Flux 0 or π in the spinless t–V model on a chain with triangles and four sites per cell

Spinless fermions move on an infinite one-dimensional lattice with sites A, B, C and D in each cell. Each cell's bonds, with the far end's cell offset in brackets, are of five types:
  α: A–B, B–D(1)
  β: A–D
  γ: B–C
  δ: B–D, B–A(1)
  ζ: A–D(1)
Coordination numbers are 4 for A and D, 5 for B, and 1 for C.

  H = Σ_bonds [−t T_ij + V n_i n_j],

with T_ij = c†_i c_j + h.c. and n_i = c†_i c_i. Here t = 1 and V = 3. In a second model t has the opposite sign on A–B and B–A(1), in every cell. Which has the lower ground-state energy per site e, at n = 1/8, 1/4, 1/2, 5/8 and 3/4 fermions per site?

Bounds are rounded outwards (lower ones down, upper ones up), and a tiny safety margin can shift even round values. Gaps come from the printed numbers.

Only the product of signs around a ring matters. The mean diagonal element of the k-th power of the matrix −t_ij sums closed walks of k steps. For k = 2 to 5 it is 3.5, −4.5, 31.5 and −82.5 in the first model, and 3.5, 4.5, 31.5 and 82.5 in the second, so rings of three sites tell them apart.

Lower bounds come from Anderson's argument. In a symmetry-averaged state equivalent terms have equal means, so one cell of H − μ Σ n_i has the same mean as any cluster operator h with the same total coefficient for each type of term. That mean is at least the lowest level of h over all particle numbers. The equivalent sites are A ~ D. In the second model the symmetries may change signs of c, so within a type a hopping on a reversed bond counts with a minus sign. The coefficients are optimized on the sites A0 B0 C0 D0 A1 D1, and then on A0 B0 A1 B1 C1 D1 A2 B2 C2 D2 A3 B3 D3, in 4 s a point. Sites are named by position, so B1 is site B of cell 1. Upper bounds are from matrix-product states of bond dimension up to 56. The gap between the two is given relative to the energy that the upper bound gains over uncorrelated sites, filled at random.

For the first model at n = 1/2, with sites numbered from 1 as listed, the coefficients on six sites, at μ = 2.54, round to
  h = −2(T_12 + T_26)/2 − (T_14 + T_56)/2 − T_23 − 2(T_24 + T_25)/2 − T_16 + 6(n_1 n_2 + n_2 n_6)/2 + 3(n_1 n_4 + n_5 n_6)/2 + 3 n_2 n_3 + 6(n_2 n_4 + n_2 n_5)/2 + 3 n_1 n_6 − 4.08(n_1 + n_6)/2 − (n_4 + n_5)/2 − 2.54 n_2 − 2.54 n_3.
With 0, 1, 2, … fermions the lowest levels are about 0.00, −4.85, −6.607, −6.608, −5.77, −2.13, 10.84. The proved minimum gives e ≥ [−6.6080 + 2.54 × 2]/4 = −0.3820.

For the second, the coefficients on six sites, at μ = 1.89, round to
  h = T_12 − T_26 − 0.5 T_14 − 0.5 T_56 − T_23 − T_24 + T_25 − T_16 + 3 n_1 n_2 + 3 n_2 n_6 + 1.5 n_1 n_4 + 1.5 n_5 n_6 + 3 n_2 n_3 + 3 n_2 n_4 + 3 n_2 n_5 + 3 n_1 n_6 − 1.62 n_1 − 0.27 n_4 − 0.27 n_5 − 1.62 n_6 − 1.89 n_2 − 1.89 n_3.
The levels are about 0.00, −3.58, −5.026, −5.026, −3.97, −0.28, 13.44. The proved minimum gives e ≥ [−5.0265 + 1.89 × 2]/4 ≥ −0.3117. A separate certificate, not shown, has less rounded coefficients, and its own minimum over all particle numbers gives −0.3114.

The table's other lower bounds, including all those on 13 sites, come from separate certificates that are not shown. Unless stated otherwise, what follows uses the better lower bound in each row.
n | model | lower bound, 6 sites | lower bound, 13 sites | upper bound | uncorrelated sites | gap
1/8 | first | −0.5106 | −0.4574 | −0.4412 | 0.0820 | 3.1%
1/8 | second | −0.3018 | −0.2795 | −0.2718 | 0.0820 | 2.2%
1/4 | first | −0.6349 | −0.5541 | −0.5448 | 0.3281 | 1.1%
1/4 | second | −0.4743 | −0.3980 | −0.3919 | 0.3281 | 0.85%
1/2 | first | −0.3820 | −0.3277 | −0.3110 | 1.3125 | 1.0%
1/2 | second | −0.3114 | −0.2313 | −0.2166 | 1.3125 | 0.96%
5/8 | first | 0.2859 | 0.3649 | 0.3778 | 2.0508 | 0.77%
5/8 | second | 0.3575 | 0.4202 | 0.4406 | 2.0508 | 1.3%
3/4 | first | 1.3216 | 1.3557 | 1.3561 | 2.9531 | 0.025%
3/4 | second | 1.2817 | 1.2962 | 1.2967 | 2.9531 | 0.030%

The second energy minus the first lies, at
  n = 1/8: between −0.2795 + 0.4412 = 0.1617 and −0.2718 + 0.4574 = 0.1856, so the first model is lower.
  n = 1/4: between −0.3980 + 0.5448 = 0.1468 and −0.3919 + 0.5541 = 0.1622, so the first model is lower.
  n = 1/2: between −0.2313 + 0.3110 = 0.0797 and −0.2166 + 0.3277 = 0.1111, so the first model is lower.
  n = 5/8: between 0.4202 − 0.3778 = 0.0424 and 0.4406 − 0.3649 = 0.0757, so the first model is lower.
  n = 3/4: between 1.2962 − 1.3561 = −0.0599 and 1.2967 − 1.3557 = −0.059, so the second model is lower.
The 6-site bounds already decide n = 1/8, 1/4 and 3/4. By continuity the two energies cross between n = 5/8 and 3/4.